Band minimum with Rashba spin–orbit coupling, in a centred rectangular lattice with plane group c2mm

A spin-½ particle in the infinite plane has H = p² + 0.3 p₁σy − 0.3 p₂σx + V, where p₁ and p₂ are the components of −i∇ along ∇x and across it (on the side of ∇y), and

V = −2 C₁ − C₂ + C₃
C₁ = cos x cos y
C₂ = cos 2x
C₃ = cos 2y

The coordinates are the phases bᵢ·r of the conventional cell's reciprocal basis, so ∇² = ∂x² + 1.5∂y², with energies in units of ħ²b₁²/2m. Reciprocal vectors G = (h, j) have integer entries with h + j even, and |G|² = h² + 1.5j². Bound its least energy E₁ over all Bloch vectors.

Bounds are rounded outwards (lower ones down, upper ones up), and squared distances are rounded up. Percentages come from the printed numbers.

Term by term V ≥ −(2×1 + 1×1 + 1×1) = −4, and subdividing the cell proves V ≥ v = −2.51. First bound E₀, the least energy of p² + V, whose eigenfunction is positive and so fully symmetric.

function | t = p² | mean square
f₁ = 1 | 0 | 1
f₂ = cos x cos y | 2.5 | 1/4
f₃ = cos 2x | 4 | 1/2
f₄ = cos 2y | 6 | 1/2
f₅ = cos 2x cos 2y | 10 | 1/4
f₆ = cos 3x cos y | 10.5 | 1/4
f₇ = cos x cos 3y | 14.5 | 1/4

C₁f₁ = f₂
C₂f₁ = f₃
C₃f₁ = f₄
Vf₁ = −2 f₂ − f₃ + f₄
C₁f₂ = (1/4) f₁ + (1/4) f₃ + (1/4) f₄ + (1/4) f₅
C₂f₂ = (1/2) f₂ + (1/2) f₆
C₃f₂ = (1/2) f₂ + (1/2) f₇
Vf₂ = −0.5 f₁ − 0.5 f₃ − 0.5 f₄ − 0.5 f₅ − 0.5 f₆ + 0.5 f₇

Orthogonal to f₁ and f₂, p² + V ≥ t + v ≥ 4 − 2.51 = 1.49. So E = −0.767 is a lower bound if the Schur complement of p² + V − E on f₁ and f₂ is nonnegative. Each other function lowers that by at most the product of its couplings over t + v − E, which leaves [[a, b], [b, c]], with
a = 0.767 − 0.5/2.257 − 0.5/4.257 ≥ 0.428
c = 0.81675 − 0.125/2.257 − 0.125/4.257 − 0.0625/8.257 − 0.0625/8.757 − 0.0625/12.757 ≥ 0.7123
|b| = |−0.5 − 0.25/2.257 + 0.25/4.257| ≤ 0.5521
As a > 0 and ac ≥ b², E₀ ≥ −0.767. From above, f₁ + u f₂ has energy (−u + 0.625 u²)/(1 + 0.25 u²), and u = 0.7 gives E₀ ≤ −0.350. More functions give −0.56994 ≤ E₀ ≤ −0.56993.

Without V the least energy is min [p² − 0.3 |p|] = −0.0225, so E₁ ≥ −2.5325. Multiplying the minimizing spinor plane wave by that eigenfunction gives E₁ ≤ E₀ − 0.0225 ≤ −0.5924. Completing squares, H = (p₁ + 0.15σy)² + (p₂ − 0.15σx)² − 0.045 + V. A gauge field, even a matrix one, can't bring the kinetic energy below that of the spinor's modulus, so this diamagnetic inequality gives E₁ ≥ E₀ − 0.045 ≥ −0.6150. Or give a share s of p² to the spin terms and the rest to V, and add the two parts' least energies. These rows include the best of s = 0.1, 0.2, …, 0.9:

s | spin part ≥ | lattice part ≥ | E₁ ≥
0.2 | −0.1125 | −0.6823 | −0.7948
0.4 | −0.0563 | −0.8393 | −0.8956

V's symmetries, with the spin turned to match, and time reversal leave 1/4 of the zone, a quadrilateral with corners Γ = (0, 0), (1, 0), (1, 1/6) and (0, 5/6). Keep 82 spinor waves, and use H ≥ p² − 0.3 |p| − 2.51 on the rest, with |p| ≥ |G| − max |k|, in a Schur complement at energy 1.1, to get a lower matrix. Cut the domain into cells, and let μ be the lower matrix's least eigenvalue at k, which is at most the lowest band there. For any point c, μ − |k − c|² is concave in k, so its least value at the corners bounds the whole cell. With rounded entries, eight triangles give E₁ ≥ −0.6662:

corners | μ there | c | squared distance to c | least difference
Γ, (1/2, 0), (1/2, 1/12) | −0.5852, −0.5234, −0.5193 | (0.19, 0.03) | 0.0375, 0.0975, 0.1004 | −0.6227
Γ, (1/2, 1/12), (1/4, 1/4) | −0.5852, −0.5193, −0.5614 | (0.18, 0.06) | 0.0378, 0.1033, 0.0591 | −0.6230
Γ, (1/2, 1/2), (0, 5/12) | −0.5852, −0.4010, −0.5226 | (0.18, 0.18) | 0.0810, 0.2560, 0.1165 | −0.6662
(0, 5/12), (1/2, 1/2), (0, 5/6) | −0.5226, −0.4010, −0.3051 | (0.13, 0.45) | 0.0186, 0.1407, 0.2374 | −0.5425
(1/4, 1/4), (1/2, 1/12), (1/2, 1/2) | −0.5614, −0.5193, −0.4010 | (0.32, 0.2) | 0.0087, 0.0529, 0.1674 | −0.5722
(1/2, 0), (1, 0), (1/2, 1/12) | −0.5234, −0.2722, −0.5193 | (0.5, 0.03) | 0.0014, 0.2514, 0.0043 | −0.5248
(1/2, 1/12), (1, 0), (1, 1/6) | −0.5193, −0.2722, −0.3051 | (0.54, 0.09) | 0.0017, 0.2238, 0.2205 | −0.5256
(1/2, 1/12), (1, 1/6), (1/2, 1/2) | −0.5193, −0.3051, −0.4010 | (0.52, 0.2) | 0.0209, 0.2321, 0.1354 | −0.5402

Ritz's value at about (0.152, 0), found by the bisection below, gives E₁ ≤ −0.600463. The slack is the distance to the best upper bound, as a share of E₀ − E₁ ≈ 0.0305. Now bisect the worst cell repeatedly, each half keeping its parent's bound if that is better. Here the corner values and distances aren't rounded.

method | E₁ ≥ | slack | time
diamagnetic | −0.6150 | 48% | –
sharing, s = 0.2 | −0.7948 | 637% | –
two triangles | −0.8172 | 711% | 8 ms
eight triangles | −0.6629 | 205% | 45 ms
30 triangles | −0.6025 | 6.7% | 0.2 s
120 triangles | −0.600469 | 0.020% | 0.9 s

So −0.600469 ≤ E₁ ≤ −0.600463. At Γ the band is at least −0.5852, so the minimum isn't there. The spin terms gain between 1.35 and 1.36 times what they do without V. At other couplings:

spin–orbit terms times | E₀ − E₁ | without V | a near-best k
0.5 | [0.0075, 0.0076] | 0.0056 | (0.08, 0)
1 | [0.0305, 0.0306] | 0.0225 | (0.15, 0)
1.5 | [0.0693, 0.0695] | 0.0506 | (0.23, 0)